Two-electron density-matrix bounds for HBeBH with Be–B at 2.2 Å, (5e, 8o)

The model geometry is linear, with these bond lengths in Å: Be–B 1.81; Be–H1 1.34; B–H2 1.20. From there Be–B is set to 2.2 Å, the pieces moving rigidly. H is the Coulomb Hamiltonian of 5 electrons in the 8 natural orbitals of a ²B₂ CASSCF/cc-pVDZ solution, with 3 inner orbitals (3 a₁) kept full. This finite model is defined by its integrals in double precision, and its lower bounds say nothing about the continuum.

Orbitals (C2v labels; main atomic weights; outer means beyond the valence shells):
1 (a₁): σ(Be–H1); H1 1s 66%, Be 2s 27%
2 (a₁): σ(Be–B); B 2s 42%, B 2p 33%
3 (b₂): B 2pπ
4 (a₁): σ*(Be–B, Be–H1); Be 2s 48%, B 2s 18%, H1 1s 11%
5 (b₁): π(Be–B); B 2p 69%, Be 2p 14%, non-valence 17%
6 (a₁): σ*(Be–H1); Be 2p 72%, H1 1s 18%
7 (b₂): Be 2pπ
8 (b₁): partly outer π

The determinant Φ with occupations |22100000⟩ and unpaired spins up lies at −40.3509 hartree. E is H's lowest doublet eigenvalue, in millihartree (mEh) from there, and −E will be called the correlation energy. How closely does each positivity condition bound E, and what does it forbid?

Energy bounds are rounded outwards (lower ones down, upper ones up). The gaps and percentages that follow come from the printed numbers, and are rounded down where marked ≥.

⟨H⟩ is linear in the one- and two-electron density matrices (the moments), so its minimum under conditions that every state obeys is a lower bound, here certified in interval arithmetic. The minimizing moments are called the optimum. With annihilators a, occupations n = a†a and their total N, ⟨B†B⟩ ≥ 0 for any linear combination B of monomials aa (D), a†a† (Q) or a†a (G). For aaa (T1) or a†aa (T2), the three-electron terms cancel in ⟨B†B + BB†⟩ ≥ 0. With S_z = S = 1/2, the sum rules are ⟨X(N↑ − 3)⟩ = ⟨X(N↓ − 2)⟩ = ⟨XS₊⟩ = 0 for X = 1 or a†a. They fix 3 ↑↑, 6 ↑↓ and 1 ↓↓ electron pairs, and 10, 30 and 15 hole pairs. The 876 distinct moments fill blocks of these sizes.
operators | A₁ | A₂ | B₁ | B₂
D, Q, ΔS_z = 0 | 24 | 8 | 16 | 16
D, Q, ΔS_z = ±1 | 8 | 4 | 8 | 8
G, ΔS_z = 0 | 48 | 16 | 32 | 32
G, ΔS_z = ±1 | 24 | 8 | 16 | 16
T1, ΔS_z = ±1/2 | 64 | 48 | 56 | 56
T1, ΔS_z = ±3/2 | 12 | 16 | 14 | 14
T2, ΔS_z = ±1/2 | 224 | 144 | 184 | 184
T2, ΔS_z = ±3/2 | 64 | 48 | 56 | 56

H couples Φ by V = 82 mEh to a function with occupations |20102000⟩ that lies Δ = 631 above it, so those two alone reach about Δ/2 − √(V² + Δ²/4) = −10. Full CI (252 ²B₂ functions) gives a state Ψ with the leading weights |22100000⟩ 0.946, |20102000⟩ 0.013, |21010010⟩ 0.0099, |20120000⟩ 0.0085, |21110000⟩ 0.0046, |02100002⟩ 0.0041 and occupations 1.972, 1.935, 0.990, 0.039, 0.027, 0.015, 0.013, 0.009. Ψ proves E ≤ −53.1901 and is numerically exact, so a lower bound's gap to that is its own slack. Among cheaper upper bounds, CISD (60 functions) gives −51.77, CISDT (154 functions) gives −52.16 and CISDTQ (233 functions) gives −53.1848, with excitations counted by orbital occupations.

In the ladder, Pauli caps each spin orbital at one electron. An eigenvalue is the least value of a condition's mean square over B with coefficients of norm 1, and the last column has those below −10⁻⁵ of the next two conditions, at each optimum.
conditions | E ≥ | gap | gap over −E | seconds | eigenvalues
D | −1394 | 1340.8099 | 2521% | 0.3 | Q −1.5, G −3.8
D+Pauli | −948 | 894.8099 | 1682% | 0.3 | Q −1.0, G −2.7
DQ | −140.2 | 87.0099 | 164% | 0.3 | G −0.42, T1 −0.21
DG | −57.10 | 3.9099 | 7.4% | 0.5 | Q −0.0088, T1 −0.010
DQG | −56.05 | 2.8599 | 5.4% | 0.5 | T1 −0.0081, T2 −0.012
DQG+T1 | −55.010 | 1.8199 | 3.4% | 0.9 | T2 −0.0045
DQG+T2 | −53.2258 | 0.0357 | 0.067% | 6.2 | T1 −0.00002
DQG+T1+T2 | −53.2246 | 0.0345 | 0.065% | 6.7 | –

D alone lets orbital 1 [σ(Be–H1)] hold 2.40 electrons, and Pauli closes 33% of the D gap.

The D+Pauli optimum violates Q, for example on orbital 1 [σ(Be–H1)]. For B = a†₁↑a†₁↓, B†B = (1−n₁↑)(1−n₁↓) = 1 − n₁↑ − n₁↓ + n₁↑n₁↓ has the mean 0.013 in Ψ, but −0.903 in that optimum. In all, Q closes 90% of the D+Pauli gap. Imposing this inequality alone gives E ≥ −600, or 43% of the gain from Q.

The DQ optimum violates G, for example on orbitals 2 [σ(Be–B)], 3 [B 2pπ] and 7 [Be 2pπ]. Take B₁ = a†₂↓a₃↑ and B₂ = a†₂↓a₇↑.
rounded mean of | Ψ | DQ
B₁†B₁ = (1−n₂↓)n₃↑ = n₃↑ − n₂↓n₃↑ | 0.026 | 0.052
B₂†B₂ = (1−n₂↓)n₇↑ = n₇↑ − n₂↓n₇↑ | 0.008 | 0.024
B₁†B₂ = (1 − n₂↓)a†₃↑a₇↑ | −0.003 | −0.114
In the last column the cross term's size exceeds the Cauchy–Schwarz limit √(0.052×0.024) = 0.035. For B = B₁ + B₂, ⟨B†B⟩ = 0.052 + 0.024 − 2×0.114 = −0.152, against 0.028 in Ψ. In all, G closes 97% of the DQ gap. Imposing this 2×2 block alone gives E ≥ −138.9, or 1.5% of the gain from G. All of G on these 3 orbitals gives E ≥ −138.9, or 1.5% of that gain.

The DG optimum violates Q, for example on orbitals 2 [σ(Be–B)], 4 [σ*(Be–B, Be–H1)] and 5 [π(Be–B)]. Take B₁ = a†₅↑a†₅↓, B₂ = a†₄↑a†₄↓ and B₃ = a†₂↑a†₂↓.
rounded mean of | Ψ | DG
B₁†B₁ = (1−n₅↑)(1−n₅↓) = 1 − n₅↑ − n₅↓ + n₅↑n₅↓ | 0.9861 | 0.9829
B₂†B₂ = (1−n₄↑)(1−n₄↓) = 1 − n₄↑ − n₄↓ + n₄↑n₄↓ | 0.9703 | 0.9687
B₃†B₃ = (1−n₂↑)(1−n₂↓) = 1 − n₂↑ − n₂↓ + n₂↑n₂↓ | 0.0241 | 0.0215
B₁†B₂ = a₅↓a₅↑a†₄↑a†₄↓ = a†₄↑a†₄↓a₅↓a₅↑ | 0.0107 | 0.0118
B₁†B₃ = a₅↓a₅↑a†₂↑a†₂↓ = a†₂↑a†₂↓a₅↓a₅↑ | −0.1121 | −0.1199
B₂†B₃ = a₄↓a₄↑a†₂↑a†₂↓ = a†₂↑a†₂↓a₄↓a₄↑ | −0.0907 | −0.0963
For B = B₁ + B₂ + 8B₃, the last column gives ⟨B†B⟩ = 0.9829 + 0.9687 + 64×0.0215 + 2×0.0118 − 16×0.1199 − 16×0.0963 = −0.1080, against 0.2754 in Ψ. In all, Q closes 27% of the DG gap. Imposing this 3×3 block alone gives E ≥ −57.01, or 8.6% of the gain from Q. All of Q on these 3 orbitals gives E ≥ −56.99, or 10% of that gain.

The DQG optimum violates T1, for example on orbitals 2 [σ(Be–B)], 3 [B 2pπ], 4 [σ*(Be–B, Be–H1)], 5 [π(Be–B)] and 7 [Be 2pπ]. Take B₁ = a₅↑a₄↑a₃↓, B₂ = a₇↑a₅↑a₄↓ and B₃ = a₅↑a₃↑a₂↓ (braces are anticommutators).
rounded mean of | Ψ | DQG
{B₁†, B₁} = n₃↓n₄↑n₅↑ + (1−n₃↓)(1−n₄↑)(1−n₅↑) = 1 − n₃↓ − n₄↑ − n₅↑ + n₃↓n₄↑ + n₃↓n₅↑ + n₄↑n₅↑ | 0.966 | 0.965
{B₂†, B₂} = n₄↓n₅↑n₇↑ + (1−n₄↓)(1−n₅↑)(1−n₇↑) | 0.963 | 0.963
{B₃†, B₃} = n₂↓n₃↑n₅↑ + (1−n₂↓)(1−n₃↑)(1−n₅↑) | 0.012 | 0.008
{B₁†, B₂} = −[n₅↑ + (1−n₅↑)]a†₃↓a†₄↑a₇↑a₄↓ = −a†₃↓a†₄↑a₇↑a₄↓ | 0.005 | 0.006
{B₁†, B₃} = [n₅↑ + (1−n₅↑)]a†₃↓a†₄↑a₃↑a₂↓ = a†₃↓a†₄↑a₃↑a₂↓ | −0.055 | −0.059
{B₂†, B₃} = −[n₅↑ + (1−n₅↑)]a†₄↓a†₇↑a₃↑a₂↓ = −a†₄↓a†₇↑a₃↑a₂↓ | −0.080 | −0.091
For B = B₁ + B₂ + 11B₃, the last column gives ⟨B†B + BB†⟩ = 0.965 + 0.963 + 121×0.008 + 2×0.006 − 22×0.059 − 22×0.091 = −0.392, against 0.421 in Ψ. In all, T1 closes 36% of the DQG gap. Imposing this 3×3 block alone gives E ≥ −55.99, or 5.8% of the gain from T1. All of T1 on these 5 orbitals gives E ≥ −55.79, or 25% of that gain.

The DQG optimum violates T2, for example on orbitals 1 [σ(Be–H1)] and 2 [σ(Be–B)]. For B = a†₁↓a₂↑a₁↑, {B†, B} = n₁↑(1−n₁↓)n₂↑ + (1−n₁↑)n₁↓(1−n₂↑) = n₁↓ − n₁↑n₁↓ + n₁↑n₂↑ − n₁↓n₂↑ has the rounded mean 0.000 in Ψ, but −0.003 in that optimum. In all, T2 closes 99% of the DQG gap. Imposing this inequality alone gains next to nothing. All of T2 on these 2 orbitals gains next to nothing.

T2 closes 98% of the DQG+T1 gap. Its eigenvalue −0.0045 at that optimum belongs to B = 0.29 a†₆↑a₈↓a₈↑ − 0.27 n₁↓a₄↓ − 0.25 n₇↑a₄↓ + 0.23 n₂↓a₄↓ + 0.21 n₃↑a₄↓ + …

The optima's moments, here and above, are uncertified. In this selection, n with no arrow counts both spins, and S is an orbital's spin.
rounded mean of | Ψ | DQG+T1+T2 | DQG+T1 | DQG | DQ
n₁ | 1.972 | 1.972 | 1.970 | 1.967 | 1.755
n₂ | 1.935 | 1.935 | 1.931 | 1.930 | 1.674
n₃ | 0.990 | 0.990 | 0.987 | 0.985 | 0.889
n₄ | 0.039 | 0.039 | 0.042 | 0.043 | 0.163
n₅ | 0.027 | 0.027 | 0.030 | 0.031 | 0.250
n₆ | 0.015 | 0.015 | 0.015 | 0.015 | 0.045
n₇ | 0.013 | 0.013 | 0.016 | 0.018 | 0.083
n₈ | 0.009 | 0.009 | 0.010 | 0.010 | 0.142
a†₅↑a†₅↓a₂↓a₂↑ | −0.112 | −0.112 | −0.113 | −0.115 | −0.215
a†₄↑a†₄↓a₂↓a₂↑ | −0.091 | −0.091 | −0.092 | −0.093 | −0.205
a†₈↑a†₈↓a₁↓a₁↑ | −0.065 | −0.065 | −0.067 | −0.067 | −0.080
S₂·S₄ | −0.005 | −0.004 | −0.005 | −0.005 | 0.000
S₄·S₇ | −0.004 | −0.004 | −0.004 | −0.004 | 0.014

So −53.2246 ≤ E ≤ −53.1901. CISD provably holds at least 51.77/56.05 ≥ 92.3% of the correlation energy by DQG, and 51.77/53.2246 ≥ 97.2% by DQG+T1+T2.